The second electron miniband of a CdZnSe/ZnSe superlattice with five layers in 11.8 nm

At zero in-plane momentum, an electron's envelope u(z) has H = −(d/dz) p (d/dz) + V, with p = (38.1/m) meV nm² for a relative mass m. These model layers repeat without end:

layer | material | d (nm) | V (meV) | m
1 | ZnSe | 2 | 250 | 0.16
2 | Cd0.3Zn0.7Se | 4 | 0 | 0.14
3 | ZnSe | 0.8 | 250 | 0.16
4 | Cd0.3Zn0.7Se | 3.5 | 0 | 0.14
5 | Cd0.15Zn0.85Se | 1.5 | 120 | 0.15

Enclose miniband 2 for all Bloch vectors, in meV.

All bounds are rounded outwards (lower ones down, upper ones up). Widths, gaps and percentages come from the printed bounds.

A free (Neumann) cut lets u jump, so it can only lower the levels. A hard (Dirichlet) one forces u = 0, and can only raise them. Neither leaves any dependence on the Bloch vector. Cutting all five interfaces leaves boxes with levels V + p(jπ/d)², from j = 0 if free and j = 1 if hard. Here p ≈ 238.1, 272.14, 238.1, 272.14, 254.0 and pπ²/d² ≈ 587.5, 167.9, 3672, 219.3, 1114. Rounded outwards, the free levels start 0, 0, 120 and the hard ones 168, 220, 672.

Cutting through the middles of layers 1 and 3 leaves two wells.

between layers | lowest free levels ≥ | lowest hard levels ≤
1 and 3 | 43.7, 199.6 | 95.9, 382.3
3 and 1 | 48.3, 194.1 | 89.9, 319.6

Sorted, these put miniband 2 in [48.3, 95.9] and miniband 3 above 194.1, which proves a gap between them.

Each level is certified by a count. A layer's solution with end values u and w gives ⟨H − E⟩ = a(u² + w²) − 2buw, where q = √(|E − V|/p), a = pq cot qd and b = pq/sin qd (hyperbolic if E < V). Adding these forms gives an exact Schur complement, a cyclic matrix in which neighbouring interfaces couple by −b (the last by +b if u is antiperiodic). So the levels below E number Σ ⌊qd/π⌋, over layers with E > V, plus that matrix's negative pivots (Wittrick–Williams).

By Floquet theory the bottom of miniband 2 is the second antiperiodic level. At E = 81, with p and q unrounded in the later columns:

layer | E − V | q | qd | a | b
1 | −169 | 0.8424 | 1.685 | 214.90 | 77.06
2 | 81 | 0.5456 | 2.182 | −104.09 | 181.32
3 | −169 | 0.8424 | 0.674 | 341.41 | 276.26
4 | 81 | 0.5456 | 1.909 | −52.30 | 157.41
5 | −39 | 0.3918 | 0.588 | 188.40 | 159.96

From the interface before layer 1, the diagonal is 403.30, 110.81, 237.32, 289.11, 136.10 and the corner entry 159.96. These rounded entries have pivots 403, 96.1, −105, 1017, 0.55, of the same signs as the exact ones, so the count is 0 + 1 = 1 and the bottom is above 81.

The top of miniband 2 is the second periodic level. At E = 91.7:

layer | E − V | q | qd | a | b
1 | −158.3 | 0.8153 | 1.631 | 209.63 | 79.06
2 | 91.7 | 0.5805 | 2.322 | −147.50 | 216.13
3 | −158.3 | 0.8153 | 0.652 | 338.72 | 277.55
4 | 91.7 | 0.5805 | 2.032 | −78.44 | 176.38
5 | −28.3 | 0.3338 | 0.501 | 183.25 | 162.46

From the interface before layer 1, the diagonal is 392.88, 62.13, 191.22, 260.28, 104.81 and the corner entry −162.46. These rounded entries have pivots 393, 46.2, −819, 354, −0.79, of the same signs as the exact ones, so the count is 0 + 2 = 2 and the top is below 91.7.

Bisecting on the same count gives the levels for each choice of cut:

cut at | bottom ≥ | top ≤ | excess over the last row's width | time
every interface | 0 | 220 | 1983% | –
every barrier | 48.3 | 95.9 | 351% | 0.2 s
middle of layer 1 only | 80.3 | 92.9 | 19% | 81 ms on average
middle of layer 2 only | 66 | 197 | 1141% | –
middle of layer 3 only | 50.9 | 91.7 | 286% | –
middle of layer 4 only | 60 | 192 | 1150% | –
middle of layer 5 only | 74.7 | 105.3 | 190% | –
no cut | 81.06 | 91.62 | – | 71 ms

With no cut, the bottom is also at most 81.07 and the top at least 91.61, so the width lies in [10.54, 10.56]. Miniband 1 ends in [50.82, 50.83], so the gap below lies in [30.23, 30.25]. Miniband 3 starts in [196.50, 196.51], so the gap above lies in [104.88, 104.90].